A three-state model of the C6–C7 π bond order in triplet cyclooctatetraene, bounded by hand

Cyclooctatetraene, C₈H₈, is the planar ring CH–CH–CH–CH–CH–CH–CH–CH, numbered 1 to 8 in that order. The ring atoms lie on a circle in the yz plane, with z pointing from its centre to C1 and numbers increasing from +z towards +y, and outside bonds are radial. Its bonds, and their symmetric copies, are C1–C2 = 1.41 and C–H = 1.09 Å. Take the Coulomb Hamiltonian Ĥ of 8 π electrons (48 more are frozen) in 8 orbitals: π₁² π₂² π₃² π₄¹ π₅¹ of Hartree–Fock (ROHF) in cc-pVDZ, and the 3 virtual π combinations closest to the STO-3G space. A is the C6–C7 π bond order, ½(u†v + v†u) summed over spin, for their atomic p_x orbitals u and v, averaged over its D₂h images. Atomic orbitals are the valence STO-3G functions, projected on the active orbitals and Löwdin-orthogonalized.

Keep only the ROHF determinant Φ and the normalized parts π₂ → π₆ of ĤΦ and π₁ → π₅ of AΦ. In that order, rounding defines a finite model. With rows separated by semicolons, the energy above Φ's, in 0.01 Eh, is
H = [0, 8, 0; 8, 43, −4; 0, −4, 25],
and A = 0.6036 + 0.01B, with
B = [0, 0, 9; 0, −35, 0; 9, 0, −12].
Enclose ⟨B⟩ in the lowest eigenvector ψ of H, whose eigenvalue is E₀. Bounds are rounded outwards.

The bounds on s² and 2sΔ, and the second proof's energy U, are rounded up before they are used. Widths and the percentage come from the printed numbers.

Without its first row and column, H has Gershgorin discs that start at 43 − 4 = 39 and 25 − 4 = 21. By interlacing, its second eigenvalue is at least β = 21. The discs of B give −35 ≤ B ≤ 9. A trial vector with mean energy U and variance σ² is within an angle of ψ whose sine s obeys s² ≤ σ²/(σ² + (β − U)²). If B has mean b and variance Δ² in it, splitting ψ along and across it gives b − 2sΔ − s²(b + 35) ≤ ⟨B⟩ ≤ b + 2sΔ + s²(9 − b).

Φ itself has U = b = 0, σ² = 8² = 64 and Δ² = 9² = 81. So s² ≤ 64/(64 + 21²) ≈ 0.127, 2sΔ ≤ 6.42, and ⟨B⟩ lies in [−11, 8].

First-order perturbation theory gives (1, −8/43, 0/25), and 20 times that rounds to v = (20, −4, 0). Then v·v = 416, Hv = (−32, −12, 16) and Bv = (0, 140, 180), so U = −592/416 ≈ −1.42308, σ² = 1424/416 − U² ≈ 1.3979, b = −560/416 ≈ −1.346 and Δ² = 52000/416 − b² ≈ 123.2. So s² ≤ 1.3979/(1.3979 + 22.423²) ≈ 0.00278, 2sΔ ≤ 1.18, and ⟨B⟩ lies in [−2.7, −0.1].

Correcting each entry but the first by its residual over H_ii − U gives (20, −4 + 17.7/44.4, −16/26.4), and 5 times that rounds to v = (100, −18, −3). Then v·v = 10333, Hv = (−144, 38, −3) and Bv = (−27, 630, 936), so U = −15075/10333 ≈ −1.4589180, σ² = 22189/10333 − U² ≈ 0.018950, b = −16848/10333 ≈ −1.631 and Δ² = 1273725/10333 − b² ≈ 120.6. So s² ≤ 0.018950/(0.018950 + 22.459²) ≈ 3.76×10⁻⁵, 2sΔ ≤ 0.135, and ⟨B⟩ lies in [−1.77, −1.49].

Correcting each entry but the first by its residual over H_ii − U gives (100, −18 − 11.7/44.5, −3 + 7.4/26.5), and 5 times that rounds to v = (500, −91, −14). Then v·v = 258477, Hv = (−728, 143, 14) and Bv = (−126, 3185, 4668), so U = −377209/258477 ≈ −1.459352283, σ² = 550629/258477 − U² ≈ 0.00057330, b = −418187/258477 ≈ −1.618 and Δ² = 31950325/258477 − b² ≈ 121.0. So s² ≤ 0.00057330/(0.00057330 + 22.459²) ≈ 1.14×10⁻⁶, 2sΔ ≤ 0.0235, and ⟨B⟩ lies in [−1.642, −1.594].

A second proof needs no gap. If H + λB − L is positive, its mean in ψ gives λ⟨B⟩ ≥ L − E₀ ≥ L − U, with U = −1.45935 from the last v. Each L is just under the lowest eigenvalue of H + λB, found numerically, at the best of 12 round λ of each sign. For λ = 0.002 and L = −1.46262 that matrix is [1.46262, 8, 0.018; 8, 44.39262, −4; 0.018, −4, 26.43862]. Eliminating from the last row up, exactly but shown rounded, leaves [1.462608, 8.002723; 8.002723, 43.787445], and finally 1.462608 − 8.002723²/43.787445 ≈ 6×10⁻⁶. All pivots are positive, so ⟨B⟩ ≥ (−1.46262 + 1.45935)/0.002 = −1.635.

For λ = −0.002 and L = −1.45616 that matrix is [1.45616, 8, −0.018; 8, 44.52616, −4; −0.018, −4, 26.48016]. Eliminating from the last row up, exactly but shown rounded, leaves [1.456148, 7.997281; 7.997281, 43.921934], and finally 1.456148 − 7.997281²/43.921934 ≈ 7×10⁻⁶. All pivots are positive, so ⟨B⟩ ≤ (−1.45616 + 1.45935)/(−0.002) = −1.595.

The second proof's interval is 1.2 times narrower than the first proof's best. Together they put ⟨B⟩ in [−1.635, −1.595], and this model's ⟨A⟩ in [0.58725, 0.58765]. Diagonalization (uncertified) gives E₀ = −1.45937, a second eigenvalue of 24.3 against β = 21, and ⟨B⟩ = −1.615, of whose size the width is 2.5%. With all ³B₃g states of these orbitals, ⟨A⟩ would be 0.563; the bounds cover neither the truncation nor the rounding.